One electron on the bare nuclei of C₂H₂F₂O₂ (SMILES O=C(O)C(F)F)

The 8 nuclei of C₂H₂F₂O₂ are fixed by this idealized Z-matrix, in bohr and degrees:
O1
C2 O1 2.3
O3 C2 2.55 O1 119
C4 C2 2.85 O1 127 O3 −175
F5 C4 2.6 C2 113 O1 −25
F6 C4 2.6 C2 113 O1 −145
H7 O3 1.85 C2 104 O1 5
H8 C4 2.05 C2 109 O1 95
One nonrelativistic electron in ℝ³ has H = −½Δ − Σ Zᵢ/rᵢ in atomic units. We enclose the deepest levels of this ion, C₂H₂F₂O₂⁴⁷⁺.

Bounds are rounded outwards (lower ones down, upper ones up). Percentages come from the printed numbers.

Near a nucleus Z, the other 7 attract by Φ + U₁ + U₂ + …, where the multipole Uₗ has the angular mean square (Mₗrˡ)²/(2l+1), so M₁ is the field. Its 1s level should be near e = −Z²/2 − Φ. Distances are shown rounded, but all sums use them unrounded.
O1: Φ = 6/2.3 + 8/4.18 + 6/4.62 + 9/5.36 + 9/6.62 + 1/4.12 + 1/5.64 ≈ 9.281, so e ≈ −41.281. The fields, 1.1 from C2, 0.46 from O3, 0.31 from F5, 0.28 from C4 and 3 more, combine to M₁ = 2.19; M₂ = 0.624 and M₃ = 0.224.
C2: Φ = 8/2.3 + 8/2.55 + 6/2.85 + 2×9/4.55 + 1/3.49 + 1/4.02 ≈ 13.215, so e ≈ −31.215. The fields, 1.5 from O1, 1.2 from O3, 0.74 from C4, 0.44 from F5 and 3 more, combine to M₁ = 0.130; M₂ = 0.828 and M₃ = 0.458.
O3: Φ = 8/4.18 + 6/2.55 + 6/4.53 + 9/6.75 + 9/5.15 + 1/1.85 + 1/5.32 ≈ 9.399, so e ≈ −41.399. The fields, 0.92 from C2, 0.46 from O1, 0.34 from F6, 0.29 from C4 and 3 more, combine to M₁ = 1.86; M₂ = 0.475 and M₃ = 0.190.
C4: Φ = 8/4.62 + 6/2.85 + 8/4.53 + 2×9/2.6 + 1/6.05 + 1/2.05 ≈ 13.182, so e ≈ −31.182. The fields, 1.3 from F5, 1.3 from F6, 0.74 from C2, 0.39 from O3 and 3 more, combine to M₁ = 1.03; M₂ = 0.417 and M₃ = 0.420.
F5: Φ = 8/5.36 + 6/4.55 + 8/6.75 + 6/2.6 + 9/4.15 + 1/7.998 + 1/3.77 ≈ 8.866, so e ≈ −49.366. The fields, 0.89 from C4, 0.52 from F6, 0.29 from C2, 0.28 from O1 and 3 more, combine to M₁ = 1.95; M₂ = 0.467 and M₃ = 0.137.
F6: Φ = 8/6.62 + 6/4.55 + 8/5.15 + 6/2.6 + 9/4.15 + 1/6.89 + 1/3.77 ≈ 8.969, so e ≈ −49.469. The fields, 0.89 from C4, 0.52 from F5, 0.30 from O3, 0.29 from C2 and 3 more, combine to M₁ = 1.95; M₂ = 0.461 and M₃ = 0.136.

Cutting space into disjoint balls and their exterior, with Neumann conditions, lowers every level. For a nucleus alone in a ball of radius d, the slopes of hydrogen's regular s and p solutions at Zd give floors, in units of Z²: F (d = 1.1) has its first two levels above −0.501×81 and −0.142×81; O (d = 0.7) has its first two levels above −0.503×64 and −0.181×64; C (d = 0.8) has its first two levels above −0.509×36 and −0.193×36; H (d = 0.5) has no level under −3.056. In C2's ball the others attract by at most Σ Z/(distance − 0.8) ≈ 8/1.5 + 8/1.75 + 6/2.05 + 2×9/3.75 + 1/2.69 + 1/3.22, which rounds up to 18.4. The exterior's potential is harmonic, so it is lowest on some ball's surface. For each ball, here are that attraction, the floors under its first two levels, and the floor under the potential on its surface.
ball | others | first | second | surface
O1 | 11.6 | −43.8 | −23.2 | −23.1
C2 | 18.4 | −36.8 | −25.4 | −25.9
O3 | 11.8 | −44.0 | −23.4 | −23.3
C4 | 18.2 | −36.6 | −25.2 | −25.7
F5 | 12.6 | −53.2 | −24.2 | −20.8
F6 | 12.7 | −53.3 | −24.3 | −20.9
H8 (the worst H) | 14.5 | −17.6 | – | −16.5
So at most 6 levels lie under ρ = −25.9, set by C2's surface, and the ground energy is at least −53.3, against −1152 for the united atom.

With that count, Temple's lower bound lies about σ²/(−25.9 − e) under the energy of a trial function with variance σ². A plain 1s has σ² ≈ M₁²/Z² + 9M₂²/2Z⁴ + 45M₃²/Z⁶. The factor 1 + Σ Uₗ(1/(lZ²) + r/((l+1)Z)), over l ≤ L, cancels those multipoles and gains about 9M₁²/4Z⁴ + 15M₂²/2Z⁶ + 525M₃²/8Z⁸.
O1: σ² ≈ 2.19²/64 + 0.624²/910 + 0.224²/5825 ≈ 0.075, and with every remainder bounded it is at most 0.076, costing 0.076/15.4 = 0.0049. Polarizing gains 0.0026 + 1.1×10⁻⁵ + 2.0×10⁻⁷, and leaves σ² ≤ 0.00069, 7.0×10⁻⁵, 5.6×10⁻⁵ for L = 1, 2, 3.
C2: σ² ≈ 0.130²/36 + 0.828²/288 + 0.458²/1037 ≈ 0.0031, and with every remainder bounded it is at most 0.0033, costing 0.0033/5.32 = 0.00062. Polarizing gains 2.9×10⁻⁵ + 0.00011 + 8.2×10⁻⁶, and leaves σ² ≤ 0.0028, 0.00027, 2.9×10⁻⁵ for L = 1, 2, 3.
O3: σ² ≈ 1.86²/64 + 0.475²/910 + 0.190²/5825 ≈ 0.054, and with every remainder bounded it is at most 0.055, costing 0.055/15.5 = 0.0035. Polarizing gains 0.0019 + 6.5×10⁻⁶ + 1.4×10⁻⁷, and leaves σ² ≤ 0.00038, 3.8×10⁻⁵, 3.0×10⁻⁵ for L = 1, 2, 3.
C4: σ² ≈ 1.03²/36 + 0.417²/288 + 0.420²/1037 ≈ 0.030, and with every remainder bounded it is at most 0.031, costing 0.031/5.28 = 0.0059. Polarizing gains 0.0018 + 2.8×10⁻⁵ + 6.9×10⁻⁶, and leaves σ² ≤ 0.00075, 0.00027, 5.7×10⁻⁵ for L = 1, 2, 3.
F5: σ² ≈ 1.95²/81 + 0.467²/1458 + 0.137²/11810 ≈ 0.047, and with every remainder bounded it is at most 0.048, costing 0.048/23.5 = 0.0020. Polarizing gains 0.0013 + 3.1×10⁻⁶ + 2.9×10⁻⁸, and leaves σ² ≤ 0.00022, 1.6×10⁻⁵, 1.3×10⁻⁵ for L = 1, 2, 3.
F6: σ² ≈ 1.95²/81 + 0.461²/1458 + 0.136²/11810 ≈ 0.047, and with every remainder bounded it is at most 0.047, costing 0.047/23.6 = 0.0020. Polarizing gains 0.0013 + 3.0×10⁻⁶ + 2.8×10⁻⁸, and leaves σ² ≤ 0.00022, 1.5×10⁻⁵, 1.3×10⁻⁵ for L = 1, 2, 3.

Lehmann's method treats the 6 functions together: if (H−λ)(H−ρ) is negative on the span of m of them, m levels lie between λ and ρ. Terms between sites are bounded by Cauchy–Schwarz. This and Ritz's upper bounds take 0.7 s of interval arithmetic. The table has each level's enclosure without polarization, its widths before rounding as L grows, and the best enclosure.
level | near | L=0 | widths at L=1, 2, 3 | best | width/Φ
1 | F6 | [−49.4707, −49.4686] | 9×10⁻⁶, 6×10⁻⁷, 5×10⁻⁷ | [−49.4699364, −49.4699358] | 7×10⁻⁶%
2 | F5 | [−49.3683, −49.3662] | 9×10⁻⁶, 6×10⁻⁷, 5×10⁻⁷ | [−49.3675516, −49.3675510] | 7×10⁻⁶%
3 | O3 | [−41.4024, −41.3988] | 2×10⁻⁵, 2×10⁻⁶, 2×10⁻⁶ | [−41.400726, −41.400724] | 2×10⁻⁵%
4 | O1 | [−41.2861, −41.2811] | 4×10⁻⁵, 4×10⁻⁶, 3×10⁻⁶ | [−41.283772, −41.283767] | 5×10⁻⁵%
5 | C2 | [−31.21546, −31.21483] | 0.0005, 7×10⁻⁵, 3×10⁻⁵ | [−31.21502, −31.21498] | 0.0003%
6 | C4 | [−31.1876, −31.1817] | 0.0002, 7×10⁻⁵, 3×10⁻⁵ | [−31.18363, −31.18359] | 0.0003%

The F levels spread over at least 0.102, from F6 up to F5. The O levels spread over at least 0.116, from O3 up to O1. The C levels spread over at least 0.0313, from C2 up to C4. To more digits O1's e is in [−41.2811067, −41.2811066], so level 4 lies between 0.00266 and 0.00267 below it. The balls' −53.3 was 7.7% too low.